Which occupied and virtual blocks of T1 and T2 matter: 9 electrons in 8 orbitals of Mn(NH₃)(CN)₃⁺

Mn(NH₃)(CN)₃⁺, tetrahedral at the metal. Bond lengths in Å: Mn–C6, Mn–C10 1.99. We keep 9 electrons in 8 localized ROHF/6-31G orbitals of the doublet, and freeze the other 64. Filled in the mean field: 1 = d(Mn), 2 = σ(Mn–C10), 3 = σ(Mn–C6), 4 = sp(N7). Half filled: 5 = d′(Mn). Empty: 6 = σ*(Mn–C10), 7 = d′′(Mn), 8 = σ*(Mn–C6).

H = Σ h_pq E_pq + ½ Σ (pq|rs)(E_pq E_rs − δ_qr E_ps), where E_pq = a_p†a_q + b_p†b_q, and a and b annihilate up and down electrons. Our bounds are for this finite model, defined by these rounded integrals, with h_pq = h_qp, (pq|rs) = (qp|rs) = (rs|pq) and all others zero. Repulsion integrals under 15 were replaced by their mean field. All energies are in millihartree.
h11 = −4693, h22 = −3539, h33 = −3740, h44 = −2803, h55 = −4656, h66 = −3825, h77 = −4172, h88 = −3503, h12 = 7, h13 = −1, h23 = 92, h24 = 2, h26 = −523, h27 = −218, h28 = 47, h34 = −38, h35 = −3, h36 = 294, h37 = −107, h38 = −345, h45 = −1, h46 = 45, h48 = −83, h67 = −183, h68 = 332, h78 = −392
(11|11) = 904, (11|22) = 425, (11|33) = 419, (11|44) = 155, (11|55) = 819, (11|66) = 619, (11|77) = 731, (11|88) = 555, (22|22) = 579, (22|33) = 267, (22|44) = 131, (22|55) = 420, (22|66) = 447, (22|77) = 384, (22|88) = 335, (33|33) = 584, (33|44) = 239, (33|55) = 417, (33|66) = 354, (33|77) = 377, (33|88) = 428, (44|44) = 775, (44|55) = 158, (44|66) = 153, (44|77) = 151, (44|88) = 184, (55|55) = 896, (55|66) = 629, (55|77) = 719, (55|88) = 547, (66|66) = 543, (66|77) = 544, (66|88) = 440, (77|77) = 680, (77|88) = 486, (88|88) = 455
(15|15) = 40, (16|16) = 23, (17|17) = 21, (26|26) = 119, (36|36) = 22, (38|38) = 107, (56|56) = 16, (57|57) = 26, (58|58) = 16, (67|67) = 24, (68|68) = 24, (78|78) = 26
(11|23) = −33, (11|26) = 157, (11|27) = 64, (11|34) = 21, (11|36) = −78, (11|37) = 34, (11|38) = 137, (11|46) = −22, (11|48) = 34, (11|67) = 54, (11|68) = −62, (11|78) = 78, (22|26) = −78, (22|28) = −30, (22|36) = −34, (22|38) = 53, (22|48) = 15, (22|67) = 30, (22|78) = 25, (33|26) = 62, (33|27) = 18, (33|36) = 15, (33|38) = −85, (33|68) = −46, (33|78) = 27, (44|38) = −42, (44|46) = 23, (44|48) = −50, (55|23) = −36, (55|26) = 162, (55|27) = 54, (55|28) = −17, (55|34) = 21, (55|36) = −85, (55|37) = 38, (55|38) = 135, (55|46) = −24, (55|48) = 34, (55|67) = 36, (55|68) = −69, (55|78) = 81, (66|23) = −23, (66|26) = 69, (66|27) = 35, (66|28) = −24, (66|34) = 15, (66|36) = −59, (66|37) = 23, (66|38) = 88, (66|46) = −18, (66|48) = 24, (66|67) = 37, (66|68) = −37, (66|78) = 50, (77|23) = −27, (77|26) = 128, (77|27) = 51, (77|34) = 18, (77|36) = −64, (77|37) = 31, (77|38) = 110, (77|46) = −19, (77|48) = 28, (77|67) = 36, (77|68) = −49, (77|78) = 67, (88|23) = −16, (88|26) = 82, (88|27) = 31, (88|36) = −32, (88|37) = 21, (88|38) = 30, (88|48) = 20, (88|67) = 22, (88|68) = −46, (88|78) = 46
(26|27) = 25, (26|36) = −19, (26|38) = 30, (26|68) = −32, (26|78) = 18, (36|38) = −39, (38|78) = 19

We want the energy E of the lowest doublet to within 0.5, using only some blocks of the three-index conditions. A block takes each factor from one class of the mean field's orbitals: occupied (o), {1,2,3,4}; singly occupied (s), {5}; virtual (v), {6,7,8}. The variational 2-RDM (two-electron reduced density matrix) lower bound, or bootstrap, is a semidefinite program. Its unknowns are the one- and two-body moments (expectation values), and it minimizes ⟨H⟩ under conditions that the true state meets. The moments that it finds, the minimizer, need not be those of any state. They can be taken real, and averaged over spin rotations. For an open shell, averaging over rotations makes the program smaller but the bound weaker. We start with the sum rules ⟨N⟩ = 9, ⟨E_pq N⟩ = 9⟨E_pq⟩ and ⟨S²⟩ = ¾, and with ⟨O†O⟩ ≥ 0 for every O that removes two electrons (the P condition), adds two (Q) or moves one (G). At each step we try further conditions, shortlist them, and from that list keep the cheapest that meets the target, or else the cheapest that gains at least half as much as the best. A new block can be a matrix of its own, or share one with other blocks, which adds the entries between them. If it joins the last matrix that we kept, we count only the rise in cost.

For orbital 1, say, α1 = a1†a1, β1 = b1†b1, α1′ = 1 − α1, n1 = E11, m1 = 2 − n1, q1 = n1 − 1, S1 is its spin, and z1, s1 and d1 project on zero, single and double occupation. A configuration lists the number of electrons in each orbital. The upper bound comes from a trial state, here the lowest doublet eigenvector, at −21275.09. Its main configurations, with their weights rounded down, are 22221000 92.5%, 20221200 1.9%, 02221020 1.1%, 22021002 0.96%, 22021101 0.53%, 21221100 0.49%. Numbers are computed in floating point unless they are called proved. Proved bounds are rounded outwards. Unproved energies and gains can be off by 1 in their last digit, as we round them so that they add up. Working uses the printed numbers, an expectation value given without working uses the unrounded moments, and a 0 may be a small number rounded.

Step 1. P, Q and G give −21290.90, which leaves a gap of 15.81. We show a few of the moments, rounded, in units of 10⁻³. We mostly pick ones that differ a lot from the trial state's, or that a test below depends on.
moment | meaning | trial state | minimizer
m1 | holes in d(Mn) | 34 | 340
s5 | d′(Mn) singly occupied | 1000 | 849
z2 | σ(Mn–C10) empty | 22 | 34
m1n7 | holes in d(Mn) times electrons in d′′(Mn) | 57 | 277
S1·S5 | spin correlation of d(Mn) and d′(Mn) | 0 | 84
S2·S5 | spin correlation of σ(Mn–C10) and d′(Mn) | 0 | −70
E87 | an electron from d′′(Mn) to σ*(Mn–C6) | 11 | 57
Against the trial state, the minimizer changes the terms of H that move no electrons by +50.4. Among the others, it saves most on moving an electron from d′′(Mn) to σ*(Mn–C6) (−13.3), then an electron from σ*(Mn–C10) to σ*(Mn–C6) (−7.8), then an electron from σ(Mn–C10) to σ*(Mn–C10) (−6.5).

To find the numbered tests, we scan thousands of simple three-index inequalities at the minimizer, and pick a few that it breaks, favouring short ones with a large estimated gain.

Erdahl's T1 condition is ⟨O†O + OO†⟩ ≥ 0 for any sum O of products of three annihilators. The three-body terms cancel.
(1) This tests the spins and occupations of d(Mn), d′(Mn) and d′′(Mn) with the T1 operators u = a1b5a7 and v = b1a5a7, writing (u,v) for ⟨u†v + vu†⟩.
(u,u) = ⟨α1β5α7 + α1′β5′α7′⟩ = ⟨¼ m1 + ¼ n7 − ¼ m1q5 − ¼ m1n7 + ¼ q5n7 − ⅓ S1·S5 + ⅓ S1·S7 − ⅓ S5·S7⟩ = ¼(340) + ¼(169) − ¼(2) − ¼(277) + ¼(−90) − ⅓(84) + ⅓(3) − ⅓(19) ≈ 1.7
(v,v) = ⟨β1α5α7 + β1′α5′α7′⟩ = ⟨¼ m1 + ¼ n7 − ¼ m1q5 − ¼ m1n7 + ¼ q5n7 − ⅓ S1·S5 − ⅓ S1·S7 + ⅓ S5·S7⟩ = ¼(340) + ¼(169) − ¼(2) − ¼(277) + ¼(−90) − ⅓(84) − ⅓(3) + ⅓(19) ≈ 12.3
(u,v) = ⟨−a1†b5†b1a5⟩ = ⟨⅔ S1·S5⟩ = ⅔(84) = 56
For O = u − v, (O,O) = 1.7 + 12.3 − 2(56) = −98, which is impossible. The trial state gives 4.8.

T2 is like T1, but for products of a creator followed by two annihilators.
(2) This tests a diagonal element of T2 on σ(Mn–C10) and d′(Mn), with u = b2†a2a5.
(u,u) = ⟨α2β2′α5 + α2′β2α5′⟩ = ⟨½ m2 − z2 + ⅔ S2·S5⟩ = ½(97) − 34 + ⅔(−70) ≈ −32, which is impossible. The trial state gives 6.4.

A condition's cost is its number of Lagrange multipliers: one for an equation or inequality, and r(r + 1)/2 for each spin block with r rows, which makes 6304 for P, Q and G. Its least eigenvalue is that of its matrix at the current minimizer, in the moments' units, with a row for each distinct product of operators. Its gain is the rise in the bound when we add it and solve again.
condition | cost | least eigenvalue | gain
T1 on ooo | 220 | 672 | 0.00
T1 on oos | 157 | 382 | 0.00
T1 on oov | 1347 | −43 | 3.29
T1 on oss | 10 | 137 | 0.00
T1 on osv | 378 | −58 | 3.57
T1 on ovv | 744 | −3.6 | 0.29
T1 on ssv | 6 | −47 | 1.27
T1 on svv | 51 | 330 | 0.00
T1 on vvv | 37 | 868 | 0.00
T2 on o†oo | 2380 | −13 | 0.25
T2 on o†os | 664 | −38 | 2.48
T2 on o†ov | 5832 | −6.4 | 0.14
T2 on o†ss | 10 | 4.2 | 0.00
T2 on o†sv | 378 | 245 | 0.00
T2 on o†vv | 744 | 785 | 0.00
T2 on s†oo | 157 | 249 | 0.00
T2 on s†os | 46 | 312 | 0.00
T2 on s†ov | 378 | −18 | 0.88
T2 on s†ss | 1 | 567 | 0.00
T2 on s†sv | 27 | 394 | 0.00
T2 on s†vv | 51 | 517 | 0.00
T2 on v†oo | 1347 | 686 | 0.00
T2 on v†os | 378 | 396 | 0.00
T2 on v†ov | 3294 | −18 | 0.55
T2 on v†ss | 6 | 138 | 0.00
T2 on v†sv | 216 | −17 | 0.13
T2 on v†vv | 423 | −2.2 | 0.05
We keep T1 on osv, and the gap falls to 12.24.

Step 2.
moment | meaning | trial state | minimizer
m1 | holes in d(Mn) | 34 | 295
q5 | excess electrons in d′(Mn) | 0 | 114
s5 | d′(Mn) singly occupied | 1000 | 877
S3·S5 | spin correlation of σ(Mn–C6) and d′(Mn) | 0 | −41
E87 | an electron from d′′(Mn) to σ*(Mn–C6) | 11 | 50

(3) This tests a diagonal element of T2 on σ(Mn–C6) and d′(Mn), with u = b3†a3a5.
(u,u) = ⟨α3β3′α5 + α3′β3α5′⟩ = ⟨½ m3 − z3 + ⅔ S3·S5⟩ = ½(75) − 24 + ⅔(−41) ≈ −13.8, which is impossible. The trial state gives 6.4.

(4) This tests the amplitude for moving an electron from σ*(Mn–C10) to d′′(Mn) with the T1 operators u = a5b5a7, v = a5b5a6 and w = a2a5b5.
(u,u) = ⟨α5β5α7 + α5′β5′α7′⟩ = ⟨½ − ½ q5 − ½ s5 + ½ q5n7⟩ = 500 − ½(114) − ½(877) + ½(−65) = −28, which is already impossible
(v,v) = ⟨α5β5α6 + α5′β5′α6′⟩ = ⟨½ − ½ q5 − ½ s5 + ½ q5n6⟩ = 500 − ½(114) − ½(877) + ½(−44) = −17.5, which is already impossible
(w,w) = ⟨α2α5β5 + α2′α5′β5′⟩ = ⟨½ + ½ q5 − ½ s5 − ½ m2q5⟩ = 500 + ½(114) − ½(877) − ½(−30) = 133.5
(u,v) = ⟨−a7†a6 + a7†a6α5 + a7†a6β5⟩ = ⟨½ E76q5⟩ = ½(17) = 8.5
(u,w) = ⟨−a7†a2 + a7†a2α5 + a7†a2β5⟩ = ⟨½ E72q5⟩ = ½(40) = 20
(v,w) = ⟨−a6†a2 + a6†a2α5 + a6†a2β5⟩ = ⟨½ E62q5⟩ = ½(4) = 2
For O = 6u − 3v − w, (O,O) = 36(−28) + 9(−17.5) + 133.5 − 36(8.5) − 12(20) + 6(2) = −1566, which is impossible. The trial state gives 0.4.

From here on we list a block on its own only if its least eigenvalue is negative, and among the six lowest for single blocks. We try only a few shared matrices: up to five that add a block to the last matrix that we kept and, from step 3, up to two that pair new blocks of the other type, T1 or T2. Where there are more to choose from, we compare their least eigenvalues, and favour low ones. We solve with 31 conditions, and list 11.
condition | cost | least eigenvalue | gain
T1 on oov | 1347 | −22 | 2.05
T1 on ssv | 6 | −39 | 1.20
T2 on o†oo | 2380 | −13 | 0.25
T2 on o†os | 664 | −18 | 0.89
T2 on o†ss | 10 | −16 | 0.19
T2 on v†ov | 3294 | −13 | 0.29
T1 on osv and oos in one matrix | 613 | −2.3 | 0.08
T1 on osv and oov in one matrix | 2715 | −22 | 2.07
T1 on osv and ovv in one matrix | 1752 | −4.0 | 0.46
T1 on osv and ssv in one matrix | 78 | −39 | 1.20
T1 on osv and svv in one matrix | 303 | −2.9 | 0.10
The last addition has raised the gain of T2 on o†ss from 0.00 to 0.19. We keep T1 on ssv, and the gap falls to 11.04.

Step 3. The unit is now 10⁻⁴.
moment | meaning | trial state | minimizer
m1 | holes in d(Mn) | 343 | 2390
s5 | d′(Mn) singly occupied | 9998 | 8906
m1n8 | holes in d(Mn) times electrons in σ*(Mn–C6) | 42 | 949
E87 | an electron from d′′(Mn) to σ*(Mn–C6) | 106 | 450
E61² | a pair from d(Mn) to σ*(Mn–C10) | −839 | −2310

(5) This tests a diagonal element of T1 on d(Mn), σ(Mn–C6) and σ*(Mn–C6), with u = a1a3a8.
(u,u) = ⟨α1α3α8 + α1′α3′α8′⟩ = ⟨½ n8 + ¼ m1m3 − ¼ m1n8 − ¼ m3n8 + ⅓ S1·S3 + ⅓ S1·S8 + ⅓ S3·S8⟩ = ½(697) + ¼(555) − ¼(949) − ¼(858) + ⅓(−220) + ⅓(−78) + ⅓(−52) ≈ −81, which is impossible. The trial state gives 10.5.

(6) This tests the amplitude for moving a pair from d(Mn) to σ*(Mn–C10) with the T2 operators u = E16a2, v = E18a2 and w = E61a2.
(u,u) = ⟨m2 − ½ m1m2 + ½ m1n6 − ½ m2n6 − 2 S1·S6⟩ = 198
(v,v) = ⟨m2 − ½ m1m2 + ½ m1n8 − ½ m2n8 − 2 S1·S8⟩ = 876
(w,w) = ⟨2 − m1 − m2 − n6 + ½ m1m2 + ½ m1n6 + ½ m2n6 − 2 S1·S6⟩ = 17110
(u,v) = ⟨−½ E86m2 + E81E16⟩ = −202
(u,w) = ⟨E61²⟩ = −2310
(v,w) = ⟨E61E81⟩ = 374
For O = 7u + v + w, (O,O) = 49(198) + 876 + 17110 + 14(−202) + 14(−2310) + 2(374) = −6732, which is impossible. The trial state gives 14789.

We solve with 32 conditions, and list 13.
condition | cost | least eigenvalue | gain
T1 on oov | 1347 | −117 | 1.11
T2 on o†oo | 2380 | −71 | 0.08
T2 on o†os | 664 | −175 | 0.59
T2 on o†ov | 5832 | −67 | 0.47
T2 on s†ov | 378 | −62 | 0.09
T2 on v†ov | 3294 | −112 | 0.29
T1 on ssv and oos in one matrix | 205 | −1.5 | 0.00
T1 on ssv and oov in one matrix | 1491 | −121 | 1.26
T1 on ssv and oss in one matrix | 22 | −85 | 0.32
T1 on ssv and ovv in one matrix | 852 | −82 | 0.63
T1 on ssv and vvv in one matrix | 61 | −7.0 | 0.02
T2 on o†os and o†sv in one matrix | 2002 | −204 | 0.74
T2 on o†os and v†sv in one matrix | 1600 | −195 | 1.41
We keep T1 on oov, and the gap falls to 9.93.

Step 4.
moment | meaning | trial state | minimizer
m1 | holes in d(Mn) | 343 | 1923
s5 | d′(Mn) singly occupied | 9998 | 9293
z3 | σ(Mn–C6) empty | 173 | 229
S3·S5 | spin correlation of σ(Mn–C6) and d′(Mn) | −5 | −411
E87 | an electron from d′′(Mn) to σ*(Mn–C6) | 106 | 394
Against the trial state, the minimizer changes the terms of H that move no electrons by +35.0. Among the others, it saves most on moving an electron from d′′(Mn) to σ*(Mn–C6) (−6.8), then an electron from σ*(Mn–C10) to σ*(Mn–C6) (−6.5), then a pair from σ(Mn–C10) to σ*(Mn–C10) (−3.8).

(7) This tests the amplitude for moving an electron from σ(Mn–C10) to σ(Mn–C6) with the T2 operators u = b3†a3a5 and v = b2†a3a5.
(u,u) = ⟨α3β3′α5 + α3′β3α5′⟩ = ⟨½ m3 − z3 + ⅔ S3·S5⟩ = ½(707) − 229 + ⅔(−411) = −149.5, which is already impossible
(v,v) = ⟨β2′α3α5 + β2α3′α5′⟩ = ⟨¼ m2 + ¼ m3 − ¼ m2m3 + ¼ m2q5 − ¼ m3q5 + ⅓ S2·S3 + ⅓ S2·S5 + ⅓ S3·S5⟩ = ¼(836) + ¼(707) − ¼(302) + ¼(−150) − ¼(9) + ⅓(−25) + ⅓(−273) + ⅓(−411) ≈ 34
(u,v) = ⟨b3†b2α3′ − b3†b2α5⟩ = ⟨−⅓ E32 + ½ m3E32 − ⅓ E32q5 − ⅙ E52E35⟩ = −⅓(221) + ½(100) − ⅓(−64) − ⅙(−212) = 33
For O = 4u − v, (O,O) = 16(−149.5) + 34 − 8(33) = −2622, which is impossible. The trial state gives 1398.

We solve with 31 conditions, and list 13.
condition | cost | least eigenvalue | gain
T1 on ovv | 744 | −41 | 0.48
T2 on o†os | 664 | −166 | 0.90
T2 on o†ov | 5832 | −40 | 0.21
T2 on s†ov | 378 | −54 | 0.10
T2 on v†ov | 3294 | −18 | 0.05
T2 on v†vv | 423 | −18 | 0.05
T1 on oov and ooo in one matrix | 1252 | −10 | 0.06
T1 on oov and oss in one matrix | 202 | −1.4 | 0.01
T1 on oov and ovv in one matrix | 2688 | −106 | 2.47
T1 on oov and svv in one matrix | 537 | −3.2 | 0.01
T1 on oov and vvv in one matrix | 439 | −108 | 0.81
T2 on o†os and o†sv in one matrix | 2002 | −192 | 1.08
T2 on o†os and v†os in one matrix | 2002 | −188 | 1.03
The last addition has raised the gain of T2 on o†os from 0.59 to 0.90. We keep T1 on oov and ovv in one matrix, and the gap falls to 7.46.

Step 5.
moment | meaning | trial state | minimizer
m1 | holes in d(Mn) | 343 | 1657
s5 | d′(Mn) singly occupied | 9998 | 9358
S2·S5 | spin correlation of σ(Mn–C10) and d′(Mn) | −4 | −279
S3·S5 | spin correlation of σ(Mn–C6) and d′(Mn) | −5 | −303
E86 | an electron from σ*(Mn–C10) to σ*(Mn–C6) | −255 | −434

(8) This tests the spins and occupations of σ(Mn–C6), d′(Mn) and d′′(Mn) with the T2 operators u = b2†a2a5, v = b3†a3a5 and w = b7†a5a7.
(u,u) = ⟨α2β2′α5 + α2′β2α5′⟩ = ⟨½ m2 − z2 + ⅔ S2·S5⟩ = ½(788) − 283 + ⅔(−279) = −75, which is already impossible
(v,v) = ⟨α3β3′α5 + α3′β3α5′⟩ = ⟨½ m3 − z3 + ⅔ S3·S5⟩ = ½(687) − 221 + ⅔(−303) = −79.5, which is already impossible
(w,w) = ⟨α5α7β7′ + α5′α7′β7⟩ = ⟨½ n7 − d7 + ⅔ S5·S7⟩ = ½(1006) − 246 + ⅔(116) ≈ 334
(u,v) = ⟨−a2†b3†b2a3⟩ = ⟨⅔ S2·S3⟩ = ⅔(−28) ≈ −18.7
(u,w) = ⟨a2†b7†b2a7⟩ = ⟨−⅔ S2·S7⟩ = −⅔(−85) ≈ 57
(v,w) = ⟨a3†b7†b3a7⟩ = ⟨−⅔ S3·S7⟩ = −⅔(−93) = 62
For O = 3u + 3v − w, (O,O) = 9(−75) + 9(−79.5) + 334 + 18(−18.7) − 6(57) − 6(62) ≈ −2107, which is impossible. The trial state gives 696.

We solve with 30 conditions, and list 11.
condition | cost | least eigenvalue | gain
T2 on o†os | 664 | −106 | 0.59
T2 on o†ov | 5832 | −21 | 0.06
T2 on s†ov | 378 | −12 | 0.00
T2 on v†sv | 216 | −2.5 | 0.00
T1 on oov, ovv and ooo in one matrix | 2020 | −96 | 0.99
T1 on oov, ovv and oos in one matrix | 1681 | −3.6 | 0.00
T1 on oov, ovv and oss in one matrix | 346 | −74 | 0.14
T1 on oov, ovv and svv in one matrix | 897 | −11 | 0.08
T1 on oov, ovv and vvv in one matrix | 739 | −132 | 1.08
T2 on o†os and o†sv in one matrix | 2002 | −141 | 0.76
T2 on o†os and v†sv in one matrix | 1600 | −133 | 1.24
We keep T1 on oov, ovv and vvv in one matrix, and the gap falls to 6.38.

Step 6.
moment | meaning | trial state | minimizer
m1 | holes in d(Mn) | 343 | 1671
s5 | d′(Mn) singly occupied | 9998 | 9319
S2·S5 | spin correlation of σ(Mn–C10) and d′(Mn) | −4 | −295
S3·S5 | spin correlation of σ(Mn–C6) and d′(Mn) | −5 | −316
E87 | an electron from d′′(Mn) to σ*(Mn–C6) | 106 | 375

(9) This tests the spins and occupations of σ(Mn–C10), d′(Mn) and σ*(Mn–C10) with the T2 operators u = b2†a2a5, v = b3†a3a5 and w = b6†a5a6.
(u,u) = ⟨α2β2′α5 + α2′β2α5′⟩ = ⟨½ m2 − z2 + ⅔ S2·S5⟩ = ½(760) − 275 + ⅔(−295) ≈ −92, which is already impossible
(v,v) = ⟨α3β3′α5 + α3′β3α5′⟩ = ⟨½ m3 − z3 + ⅔ S3·S5⟩ = ½(681) − 218 + ⅔(−316) ≈ −88, which is already impossible
(w,w) = ⟨α5α6β6′ + α5′α6′β6⟩ = ⟨½ n6 − d6 + ⅔ S5·S6⟩ = ½(1210) − 365 + ⅔(75) = 290
(u,v) = ⟨−a2†b3†b2a3⟩ = ⟨⅔ S2·S3⟩ = ⅔(−24) = −16
(u,w) = ⟨a2†b6†b2a6⟩ = ⟨−⅔ S2·S6⟩ = −⅔(−73) ≈ 49
(v,w) = ⟨a3†b6†b3a6⟩ = ⟨−⅔ S3·S6⟩ = −⅔(−52) ≈ 35
For O = 2u + 2v − w, (O,O) = 4(−92) + 4(−88) + 290 + 8(−16) − 4(49) − 4(35) = −894, which is impossible. The trial state gives 214.

We solve with 28 conditions, and list 9.
condition | cost | least eigenvalue | gain
T2 on o†os | 664 | −116 | 0.59
T2 on o†ov | 5832 | −26 | 0.11
T2 on s†ov | 378 | −15 | 0.01
T1 on oov, ovv, vvv and ooo in one matrix | 2184 | −97 | 0.79
T1 on oov, ovv, vvv and oos in one matrix | 1815 | −5.4 | 0.01
T1 on oov, ovv, vvv and oss in one matrix | 378 | −77 | 0.20
T1 on oov, ovv, vvv and svv in one matrix | 972 | −7.5 | 0.07
T2 on o†os and o†sv in one matrix | 2002 | −148 | 0.71
T2 on o†os and v†sv in one matrix | 1600 | −144 | 1.18
We keep T2 on o†os, and the gap falls to 5.79.

Step 7.
moment | meaning | trial state | minimizer
m1 | holes in d(Mn) | 343 | 1441
s5 | d′(Mn) singly occupied | 9998 | 9264
m1n7 | holes in d(Mn) times electrons in d′′(Mn) | 566 | 1352
E87 | an electron from d′′(Mn) to σ*(Mn–C6) | 106 | 338
E51² | a pair from d(Mn) to d′(Mn) | 0 | −289
Against the trial state, the minimizer changes the terms of H that move no electrons by +26.8. Among the others, it saves most on moving an electron from d′′(Mn) to σ*(Mn–C6) (−5.3), then an electron from σ*(Mn–C10) to σ*(Mn–C6) (−4.2), then an electron from σ(Mn–C6) to σ*(Mn–C6) (−3.1).

(10) This tests the amplitude for moving a pair from d(Mn) to d′(Mn) with the T1 operators u = a1b1a7, v = a5b5a7 and w = a6b6a7.
(u,u) = ⟨α1β1α7 + α1′β1′α7′⟩ = ⟨½ n7 + z1 − ½ m1n7⟩ = 143
(v,v) = ⟨α5β5α7 + α5′β5′α7′⟩ = ⟨½ − ½ q5 − ½ s5 + ½ q5n7⟩ = 93
(w,w) = ⟨α6β6α7 + α6′β6′α7′⟩ = ⟨1 − n6 − ½ n7 + d6 + ½ n6n7⟩ = 9203
(u,v) = ⟨a5†b5†b1a1⟩ = ⟨½ E51²⟩ = −144
(u,w) = ⟨a6†b6†b1a1⟩ = ⟨½ E61²⟩ = −774
(v,w) = ⟨a6†b6†b5a5⟩ = ⟨½ E65²⟩ = −31
For O = 11u + 10v + w, (O,O) = 121(143) + 100(93) + 9203 + 220(−144) + 22(−774) + 20(−31) = −13522, which is impossible. The trial state gives 6000.

We solve with 26 conditions, and list 7.
condition | cost | least eigenvalue | gain
T2 on o†ov | 5832 | −25 | 0.12
T2 on v†ov | 3294 | −19 | 0.02
T2 on o†os and o†ov in one matrix | 9672 | −44 | 0.14
T2 on o†os and o†sv in one matrix | 1338 | −30 | 0.12
T2 on o†os and v†os in one matrix | 1338 | −20 | 0.09
T2 on o†os and v†ov in one matrix | 6174 | −24 | 0.04
T2 on o†os and v†sv in one matrix | 936 | −50 | 0.59
We keep T2 on o†os and v†sv in one matrix, and the gap falls to 5.20.

We stop here, at our limit of seven steps.

T2′ extends T2 by letting each of its two squares add its own single annihilators, on any of the same orbitals, to O.
These seven additions cost 6758, and fall short of the target. Leaving out each matrix in turn would lose 0.85, 0.00, 4.43 and 1.18. For comparison, P, Q and G would leave 4.37 with all of T1 at a cost of 15792, or 0.46 with all of T2′ at a cost of 164856.

For the member of the multiplet with Sz = S, which S₊ annihilates, instead of the average over rotations, P, Q and G alone would cost 18200 and leave an energy gap of 7.72.

For the conditions that we kept, the Lagrange multipliers write H as a constant plus terms with nonnegative expectation values (a sum-of-squares certificate, too long to print). Rounding them and the trial state, checking in exact arithmetic and rounding the result outwards proves −21280.29 ≤ E ≤ −21275.08.
Evaluating the certificate in the trial state shows where the remaining gap is, rounded so as to add up: 0.41 in P, 0.66 in Q, 2.21 in G, 0.19 in T1 on osv, 1.60 in T1 on oov, ovv and vvv in one matrix and 0.13 in T2 on o†os and v†sv in one matrix. The other condition has under 0.01.